The best order of 5 unequal ions in a linear harmonic trap

5 classical particles move on the x axis: 2 of kind A (charge q = 1, trap energy x²), 1 of kind B (charge q = 1, trap energy 2x²), 1 of kind C (charge q = 2, trap energy 1.5x²) and 1 of kind D (charge q = 3, trap energy 1.5x²). A pair at distance r adds qq′/r. Find the order in the ground state, and enclose its energy E₀.

Bounds, including the cost of other orders, are rounded outwards (lower ones down, upper ones up), and the closest rival's energy down and its slack up. Percentages come from the printed bounds.

Clusters first. Write each trap energy as kx²/2. The k total 14, so Lagrange's identity bounds the trap energy below by Σ_pairs kk′r²/28, and each pair can be minimized alone.
pair | number | energy | best r | minimum
AA | 1 | (1/7)r² + 1/r | 1.518 | 0.9880
AB | 2 | (2/7)r² + 1/r | 1.205 | 1.2447
AC | 2 | (3/14)r² + 2/r | 1.671 | 1.7952
AD | 2 | (3/14)r² + 3/r | 1.913 | 2.3524
BC | 1 | (3/7)r² + 2/r | 1.326 | 2.2618
BD | 1 | (3/7)r² + 3/r | 1.518 | 2.9639
CD | 1 | (9/28)r² + 6/r | 2.105 | 4.2746
So E₀ ≥ 21.27. The sum of a triple's three such pair energies has the minimum (certified as below) ABA 3.640 (×1), AAC 5.045 (×1), AAD 6.161 (×1), ABC 5.512 (×2), ABD 6.749 (×2), CAD 9.016 (×2), CBD 9.715 (×1). Each pair lies in 3 triples, and dividing the total by 3 gives E₀ ≥ 22.37. The 5 clusters of 4, divided by 3, give 23.72.

In a fixed order each pair energy is convex in x′ − x, so it lies above its tangent at trial positions, a constant force qq′/r². The particles then decouple. With G the net force on one from the others, minimizing kx²/2 − Gx gives E ≥ E_trial − Σ (kx − G)²/(2k) for that whole order. Take CABAD at −1.53, −0.65, −0.04, 0.57, 1.63. For each later particle, a row gives the distance, the pair energy and the force on that particle.
C₁ | 0.88, 2.2727, 2.583 | 1.49, 1.3423, 0.901 | 2.1, 0.9524, 0.454 | 3.16, 1.8987, 0.601
A₂ | 0.61, 1.6393, 2.687 | 1.22, 0.8197, 0.672 | 2.28, 1.3158, 0.577
B₃ | 0.61, 1.6393, 2.687 | 1.67, 1.7964, 1.076
A₄ | 1.06, 2.8302, 2.67
particle | G | kx | slack
C₁ | −4.539 | −4.59 | 0.00043
A₂ | −1.353 | −1.3 | 0.00070
B₃ | −0.175 | −0.16 | 2.8×10⁻⁵
A₄ | 1.143 | 1.14 | 2.3×10⁻⁶
D₅ | 4.924 | 4.89 | 0.00019
The rows' pair energies sum to 6.4661 + 3.7748 + 3.4357 + 2.8302, and the trap adds 8.2473. The minimum for CABAD is therefore in [24.7527, 24.7542].

trial for CABAD | lower | upper | gap/E₀
equal spacing 0.8 from −1.6, matched to the equilibrium | 19.3 | 25.5 | 25%
equilibrium rounded to 0.1 | 24.11 | 24.84 | 2.9%
equilibrium rounded to 0.01 | 24.7527 | 24.7542 | 0.0061%
equilibrium rounded to 0.001 | 24.753902 | 24.753957 | 0.00022%
Measured from the final upper bound, the cluster bounds leave 14%, 9.6% and 4.2%.

The closest rival, CAABD, taken at −1.58, −0.72, −0.13, 0.45, 1.56, has the unbalanced forces −0.009, −0.036, 0.061, −0.046, −0.009, so it can't go below its energy less its slack, 25.003 − 0.002 = 25.001. Certifying all 30 orders (up to reflection) at their equilibria, in interval arithmetic, took 0.04 s. The table has the lowest 14 and the highest two.
rank | order | spacings | E, at least
1 | CABAD | 0.87, 0.61, 0.61, 1.06 | 24.753951
2 | CAABD | 0.86, 0.59, 0.58, 1.11 | 25.003
3 | CBAAD | 0.92, 0.57, 0.60, 1.05 | 25.096
4 | ACBAD | 0.88, 0.80, 0.62, 1.07 | 25.142
5 | ACABD | 0.86, 0.77, 0.58, 1.12 | 25.399
6 | AABCD | 0.70, 0.64, 0.75, 1.27 | 25.523
7 | AACBD | 0.69, 0.77, 0.75, 1.13 | 25.597
8 | ADBAC | 0.98, 0.93, 0.62, 0.88 | 26.09
9 | ABCAD | 0.76, 0.71, 0.77, 1.06 | 26.14
10 | ABACD | 0.75, 0.55, 0.74, 1.26 | 26.20
11 | ADABC | 0.97, 0.91, 0.57, 0.92 | 26.47
12 | ACBDA | 0.87, 0.81, 0.94, 0.98 | 26.51
13 | AABDC | 0.70, 0.64, 0.88, 1.19 | 26.74
14 | AADBC | 0.69, 0.88, 0.86, 0.94 | 27.06
29 | ACDAB | 0.84, 1.08, 0.83, 0.54 | 29.56
30 | AADCB | 0.68, 0.87, 1.05, 0.69 | 29.56
The first equilibrium's energy is at most 24.753952. So 24.753951 ≤ E₀ ≤ 24.753952, and the ground state is CABAD. Any inequivalent order costs at least 0.24 more, about 0.97% of E₀.